Frustrating spins 1/2 on a sawtooth ring of 6 triangles

All 12 sites have spin s = 1/2. H = Σ J Sᵢ·Sⱼ over 18 bonds:
J = 1 on 1–2, 1–12, 2–3, 3–4, 4–5, 5–6, 6–7, 7–8, 8–9, 9–10, 10–11, 11–12
J = x on 1–3, 1–11, 3–5, 5–7, 7–9, 9–11
As x rises from 0, bound the first point x* at which the ground state's total spin changes.

Bounds are rounded outwards (lower ones down, upper ones up), and the intercepts and slopes of the states' lines are rounded up. Percentages come from the printed bounds.

Write H = A + xB. For x ≤ 0, Lieb–Mattis applies to the sublattices {1,3,5,7,9,11} and {2,4,6,8,10,12}, of spins 6×1/2 = 3 and 6×1/2 = 3, so S = 0. Let E be the lowest energy with S = 0, and F that of the other 6 sectors. Certified diagonalization (<0.1 s) gives, at x = 0:
S | multiplets | energy ≥ | slope ⟨B⟩ ≤
0 | 132 | −5.388 | 1.127
1 | 297 | −5.032 | 1.046
2 | 275 | −4.071 | 1.047
3 | 154 | −2.652 | 1.205
The 3 sectors left out have energy ≥ −0.919.

Split B into solvable pieces, with S(…) summing spins:
  0.5 S₁·S(3,11) ≥ −0.5×(1/2)×(1 + 1) = −0.5; likewise S₃·S(1,5), S₅·S(3,7), S₇·S(5,9), S₉·S(7,11) and S₁₁·S(1,9)
Pairs in several pieces get their full J: 2×0.5 = 1 on 1–3 (and pairs equivalent by symmetry). So B ≥ −6×0.5 = −3. By Weyl, F ≥ −5.032 − 3x while E's state at x = 0 gives E ≤ −5.387 + 1.127x, so x* ≥ 0.355/4.127 ≥ 0.0860.

E and F are concave, so they lie above their chords and below their states' lines ⟨A⟩ + x⟨B⟩. The spin holds while one of E's lines is under F's chords, and has changed once one of F's lines is under E's chords.
x = 2: E ≥ −6.078 with line −1.149 − 2.464x, and F ≥ −6.077 (S = 1) with line −1.165 − 2.455x.
  −5.387 + 1.127x minus F's chord is −0.355 at 0 and 2.944 at 2, so x* ≥ 2×0.355/3.299 ≥ 0.21.
x = 1: E ≥ −4.501 with line −4.354 − 0.145x, and F ≥ −4.241 (S = 1) with line −3.285 − 0.955x.
  [0, 1] is safe: at worst, where two of E's lines meet at 1.033/1.272, −4.471 < −4.390.
  −4.354 − 0.145x minus F's chord is −0.258 at 1 and 1.433 at 2, so x* ≥ 1 + 1×0.258/1.691 ≥ 1.15.
x = 1.5: E ≥ −4.954 with line −2.806 − 1.431x, and F ≥ −4.952 (S = 1) with line −2.041 − 1.939x.
  −4.354 − 0.145x minus F's chord is −0.258 at 1 and 0.3805 at 1.5, so x* ≥ 1 + 0.5×0.258/0.6385 ≥ 1.20.
x = 1.2: E ≥ −4.582 with line −3.493 − 0.907x, and F ≥ −4.463 (S = 1) with line −2.905 − 1.298x.
  [1.2, 1.5] is safe: at worst, at 1.5, −4.9525 < −4.9520.
  −2.806 − 1.431x minus F's chord is −0.0005 at 1.5 and 0.409 at 2, so x* ≥ 1.5 + 0.5×0.0005/0.4095 ≥ 1.50.
x = 1.8: E ≥ −5.5969 with line −1.3976 − 2.3329x, and F ≥ −5.5977 (S = 1) with line −1.4188 − 2.3215x.
  −1.4188 − 2.3215x minus E's chord is 0.05295 at 1.5 and −0.0006 at 1.8, so x* ≤ 1.5 + 0.3×0.05295/0.05355 ≤ 1.80.
x = 1.6: E ≥ −5.1499 with line −1.7565 − 2.1208x, and F ≥ −5.1536 (S = 1) with line −1.7936 − 2.0999x.
  −1.7936 − 2.0999x minus E's chord is 0.01055 at 1.5 and −0.00354 at 1.6, so x* ≤ 1.5 + 0.1×0.01055/0.01409 ≤ 1.575.
x = 1.55: E ≥ −5.0455 with line −1.8659 − 2.0513x, and F ≥ −5.0505 (S = 1) with line −1.9123 − 2.0245x.
  −1.9123 − 2.0245x minus E's chord is 0.00495 at 1.5 and −0.004775 at 1.55, so x* ≤ 1.5 + 0.05×0.00495/0.009725 ≤ 1.526.

So 1.50 ≤ x* ≤ 1.526. The width is 1.7% of the lower end, and Weyl's bound reached 5.7% of that end. To first order in x, S = 1 would cross at (−5.032 + 5.388)/(1.127 − 1.046) ≈ 4.40. Classical spins start to cant near 0.500. Further diagonalization finds a ground state with S = 1 at x = 1.53; S = 0 at x = 2, 3, 5 and 10.